Masses 1, 1, 1 and 2 with charges 2, 2, 2 and 1 in a 3D trap, at coupling 0.2

In the 3D continuum (ħ = 1), with no exchange symmetry imposed,
H = p₁²/2 + p₂²/2 + p₃²/2 + p₄²/4 + r₁² + r₂² + r₃² + r₄²/2 + 0.8/r₁₂ + 0.8/r₁₃ + 0.4/r₁₄ + 0.8/r₂₃ + 0.4/r₂₄ + 0.4/r₃₄.
Bound the lowest energy E.

Final and intermediate bounds are rounded outwards (lower ones down, upper ones up), with their coefficients rounded in the safe direction. Gaps come from the printed bounds.

1. No repulsion. Dropping the positive repulsion leaves independent oscillators, so E ≥ (3/2)(√2 + √2 + √2 + √2/2) ≥ 7.424.

2. Tangents. By convexity in r², g/r ≥ 3g/(2d) − gr²/(2d³):
d = 1.6: 0.8/r₁₂ ≥ 0.75 − 0.196r₁₂²/2
d = 1.6: 0.8/r₁₃ ≥ 0.75 − 0.196r₁₃²/2
d = 1.6: 0.4/r₁₄ ≥ 0.375 − 0.098r₁₄²/2
d = 1.6: 0.8/r₂₃ ≥ 0.75 − 0.196r₂₃²/2
d = 1.6: 0.4/r₂₄ ≥ 0.375 − 0.098r₂₄²/2
d = 2: 0.4/r₃₄ ≥ 0.3 − 0.05r₃₄²/2
The potential is then at least 3.3 + Σ Kᵢⱼrᵢ·rⱼ/2, with K = [1.51, 0.196, 0.196, 0.098; 0.196, 1.51, 0.196, 0.098; 0.196, 0.196, 1.558, 0.05; 0.098, 0.098, 0.05, 0.754].

3. A sum of squares. For symmetric B and the mass matrix M, Σ ‖(∇ⱼ + (Br)ⱼ)ψ‖²/(2mⱼ) ≥ 0 says that the kinetic energy plus r·BM⁻¹Br/2 is at least (3/2)Σ Bᵢᵢ/mᵢ. B = [1.21, 0.08, 0.08, 0.05; 0.08, 1.21, 0.08, 0.05; 0.08, 0.08, 1.23, 0.02; 0.05, 0.05, 0.02, 1.21] leaves
K − BM⁻¹B = [0.03185, −0.00525, −0.0061, 0.00165; −0.00525, 0.03185, −0.0061, 0.00165; −0.0061, −0.0061, 0.0321, 0.0053; 0.00165, 0.00165, 0.0053, 0.01655],
which is diagonally dominant, hence nonnegative. Dropping it, E ≥ 3.3 + (3/2)(1.21 + 1.21 + 1.23 + 1.21/2) ≥ 9.682.

4. A Gaussian trial state. In exp(−r·Cr/20), ⟨pᵢ²⟩ = 0.15Cᵢᵢ, and each Cartesian component has the covariance 5C⁻¹. A component of rᵢⱼ has the variance σ² = 5(C⁻¹ᵢᵢ + C⁻¹ⱼⱼ − 2C⁻¹ᵢⱼ), and ⟨1/rᵢⱼ⟩ = √(2/π)/σ. Take C = [12, 1, 1, 1; 1, 12, 1, 1; 1, 1, 12, 1; 1, 1, 1, 11], whose leading minors are 12, 143, 1694, 18271, with C⁻¹ = [1551, −110, −110, −121; −110, 1551, −110, −121; −110, −110, 1551, −121; −121, −121, −121, 1694]/18271.
Kinetic energy: 0.075(12 + 12 + 12 + 11/2) = 3.1125
Trap: (15/2)(2·1551 + 2·1551 + 2·1551 + 1694)/18271 ≤ 4.5154
Repulsion: √(7308.4/π)·(0.8/√3322 + 0.8/√3322 + 0.4/√3487 + 0.8/√3322 + 0.4/√3487 + 0.4/√3487) ≤ 2.9886
So E ≤ 3.1125 + 4.5154 + 2.9886 ≤ 10.617.

Result: 9.682 ≤ E ≤ 10.617. The gap is 29.3% of the trial energy's rise above step 1, 3.193.

Second case. With no exchange symmetry imposed,
H = p₁²/2 + p₂²/2 + p₃²/2 + p₄²/4 + r₁² + r₂² + r₃² + r₄²/2 + 2/r₁₂ + 2/r₁₃ + 1/r₁₄ + 2/r₂₃ + 1/r₂₄ + 1/r₃₄.

1. No repulsion. As in the last case.

2. Tangents. By convexity in r², g/r ≥ 3g/(2d) − gr²/(2d³):
d = 1.8: 2/r₁₂ ≥ 1.6666 − 0.343r₁₂²/2
d = 1.8: 2/r₁₃ ≥ 1.6666 − 0.343r₁₃²/2
d = 2: 1/r₁₄ ≥ 0.75 − 0.125r₁₄²/2
d = 1.8: 2/r₂₃ ≥ 1.6666 − 0.343r₂₃²/2
d = 2: 1/r₂₄ ≥ 0.75 − 0.125r₂₄²/2
d = 2: 1/r₃₄ ≥ 0.75 − 0.125r₃₄²/2
The potential is then at least 7.2498 + Σ Kᵢⱼrᵢ·rⱼ/2, with K = [1.189, 0.343, 0.343, 0.125; 0.343, 1.189, 0.343, 0.125; 0.343, 0.343, 1.189, 0.125; 0.125, 0.125, 0.125, 0.625].

3. A sum of squares. B = [1.06, 0.15, 0.15, 0.07; 0.15, 1.06, 0.15, 0.07; 0.15, 0.15, 1.06, 0.07; 0.07, 0.07, 0.07, 1.08] leaves
K − BM⁻¹B = [0.01795, 0.00005, 0.00005, −0.008; 0.00005, 0.01795, 0.00005, −0.008; 0.00005, 0.00005, 0.01795, −0.008; −0.008, −0.008, −0.008, 0.0271],
which is diagonally dominant, hence nonnegative. Dropping it, E ≥ 7.2498 + (3/2)(1.06 + 1.06 + 1.06 + 1.08/2) ≥ 12.829.

4. A Gaussian trial state. Take C = [10, 2, 2, 1; 2, 10, 2, 1; 2, 2, 10, 1; 1, 1, 1, 9], whose leading minors are 10, 96, 896, 7872, with C⁻¹ = [848, −136, −136, −64; −136, 848, −136, −64; −136, −136, 848, −64; −64, −64, −64, 896]/7872.
Kinetic energy: 0.075(10 + 10 + 10 + 9/2) = 2.5875
Trap: (15/2)(2·848 + 2·848 + 2·848 + 896)/7872 ≤ 5.7013
Repulsion: √(3148.8/π)·(2/√1968 + 2/√1968 + 1/√1872 + 2/√1968 + 1/√1872 + 1/√1872) ≤ 6.4771
So E ≤ 2.5875 + 5.7013 + 6.4771 ≤ 14.766.

Result: 12.829 ≤ E ≤ 14.766. The gap is 26.4% of the trial energy's rise above step 1, 7.342.

Third case. With no exchange symmetry imposed,
H = p₁²/2 + p₂²/2 + p₃²/2 + p₄²/4 + r₁² + r₂² + r₃² + r₄²/2 + 4/r₁₂ + 4/r₁₃ + 2/r₁₄ + 4/r₂₃ + 2/r₂₄ + 2/r₃₄.

1. No repulsion. Dropping the positive repulsion leaves independent oscillators, so E ≥ (3/2)(√2 + √2 + √2 + √2/2) ≥ 7.42.

2. Tangents. By convexity in r², g/r ≥ 3g/(2d) − gr²/(2d³):
d = 2.1: 4/r₁₂ ≥ 2.857 − 0.432r₁₂²/2
d = 2: 4/r₁₃ ≥ 3 − 0.5r₁₃²/2
d = 2: 2/r₁₄ ≥ 1.5 − 0.25r₁₄²/2
d = 2.1: 4/r₂₃ ≥ 2.857 − 0.432r₂₃²/2
d = 2: 2/r₂₄ ≥ 1.5 − 0.25r₂₄²/2
d = 2: 2/r₃₄ ≥ 1.5 − 0.25r₃₄²/2
The potential is then at least 13.214 + Σ Kᵢⱼrᵢ·rⱼ/2, with K = [0.818, 0.432, 0.5, 0.25; 0.432, 0.886, 0.432, 0.25; 0.5, 0.432, 0.818, 0.25; 0.25, 0.25, 0.25, 0.25].

3. A sum of squares. B = [0.82, 0.21, 0.27, 0.16; 0.21, 0.87, 0.21, 0.16; 0.27, 0.21, 0.82, 0.16; 0.16, 0.16, 0.16, 0.56] leaves
K − BM⁻¹B = [0.0158, 0.0076, 0.0003, −0.0028; 0.0076, 0.0281, 0.0076, −0.0012; 0.0003, 0.0076, 0.0158, −0.0028; −0.0028, −0.0012, −0.0028, 0.0164],
which is diagonally dominant, hence nonnegative. Dropping it, E ≥ 13.214 + (3/2)(0.82 + 0.87 + 0.82 + 0.56/2) ≥ 17.39.

4. A Gaussian trial state. Take C = [8, 2, 2, 1; 2, 8, 2, 1; 2, 2, 8, 1; 1, 1, 1, 7], whose leading minors are 8, 60, 432, 2916, with C⁻¹ = [408, −78, −78, −36; −78, 408, −78, −36; −78, −78, 408, −36; −36, −36, −36, 432]/2916.
Kinetic energy: 0.075(8 + 8 + 8 + 7/2) ≤ 2.063
Trap: (15/2)(2·408 + 2·408 + 2·408 + 432)/2916 ≤ 7.408
Repulsion: √(1166.4/π)·(4/√972 + 4/√972 + 2/√912 + 4/√972 + 2/√912 + 2/√912) ≤ 11.245
So E ≤ 2.063 + 7.408 + 11.245 ≤ 20.72.

Result: 17.39 ≤ E ≤ 20.72. The gap is 25.0% of the trial energy's rise above step 1, 13.3.